Temple and Schur bounds for Cr₂Cu₂ as a square

Sites 1, 3 are Cr³⁺ (s = 3/2); sites 2, 4 are Cu²⁺ (s = 1/2). H = Σ J Sᵢ·Sⱼ over 4 bonds (model values, cm⁻¹):
J = 24 on 3–4
J = 20 on 1–2, 1–4
J = 15 on 2–3
Bound E(S), the lowest energy of total spin S, and find the ground state's spin.

Bounds are rounded outwards (lower ones down, upper ones up), and the squared elements w and the terms of Schur's sum are rounded up. Errors and differences come from the printed numbers.

With S(…) summing spins, H is H₀ = 20 S(1,3)·S(2,4) plus V = −5 S₂·S₃ + 4 S₃·S₄. If S(1,3) and S(2,4) have spins a and b, H₀ has Kambe's levels ε = −10 a(a+1) − 10 b(b+1) + 10 S(S+1). Piece by piece,
  −5 S₂·S₃ ≥ −5×(1/2)×(3/2) = −3.75
  4 S₃·S₄ ≥ −4×(1/2)×(3/2 + 1) = −5
So V ≥ −3.75 − 5 = −8.75.

By Weyl, a sector's nth level is at least its nth ε − 8.75; ρ is this bound for n = 2. Its first Kambe state has ⟨H⟩ = η ≥ E, where each bond of V adds J × projection factors × the dot product of the groups it joins. V's squared elements w to other states follow from 6j symbols, and only nonzero ones are listed. Temple gives E ≥ η − Σw/(ρ − η) if η < ρ. The Schur complement gives E ≥ L if L < ρ and Σ w/(ε − 8.75 − L) ≤ η − L.

S = 2, 4 multiplets: (a, b) = (3, 1) at ε = −80, (2, 1) at −20, (2, 0) at 0, (1, 1) at 20.
  η = −80 − 5×(1/2)×(1/2)×(−4) + 4×(1/2)×(1/2)×(−4) = −79, and ρ = −28.75.
  To (2, 1) at −20: w = (−5 + 4)²×7/40 = 0.175
  To (2, 0) at 0: w = (−5 − 4)²×21/80 < 21.27
  Temple: E ≥ −79 − 21.445/50.25 ≥ −79.427.
  Schur: L = −79.305 works, as 0.175/50.555 + 21.27/70.555 ≤ 0.0035 + 0.3015 = 0.305 ≤ 0.305.

S = 1, 4 multiplets: (a, b) = (2, 1) at ε = −60, (1, 1) at −20, (0, 1) at 0, (1, 0) at 0.
  η = −60 − 5×(1/2)×(1/2)×(−3) + 4×(1/2)×(1/2)×(−3) = −59.25, and ρ = −28.75.
  To (1, 1) at −20: w = (−5 + 4)²×1/4 = 0.25
  To (1, 0) at 0: w = (−5 − 4)²×1/2 = 40.5
  Temple: E ≥ −59.25 − 40.75/30.5 ≥ −60.587.
  Schur: L = −60.048 works, as 0.25/31.298 + 40.5/51.298 ≤ 0.008 + 0.7896 = 0.7976 ≤ 0.798.

Diagonalization certifies −79.27825 ≤ E(2) ≤ −79.27824. Errors from that upper end, relative to η − E ≈ −79 + 79.27824 = 0.27824, with Schur and Ritz keeping the lowest Kambe states exactly:
  Weyl: ≥ −88.75 (3404%)
  Temple: ≥ −79.427 (53%)
  1 state: ≥ −79.305 (9.6%), ≤ −79 (100%)
  2 states: ≥ −79.312 (12%), ≤ −79.002 (99.3%)
  3 states: ≥ −79.27832 (0.029%), ≤ −79.27743 (0.29%)
Schur's bound holds at every size, but need not rise with it.

For other spins Weyl gives E(0) ≥ −48.75 from (1, 1), E(3) ≥ −28.75 from (3, 1), E(4) ≥ 51.25 from (3, 1). So S = 2 is lowest, by between −60.048 + 79.27824 = 19.23024 and −59.25 + 79.27825 = 20.02825 cm⁻¹.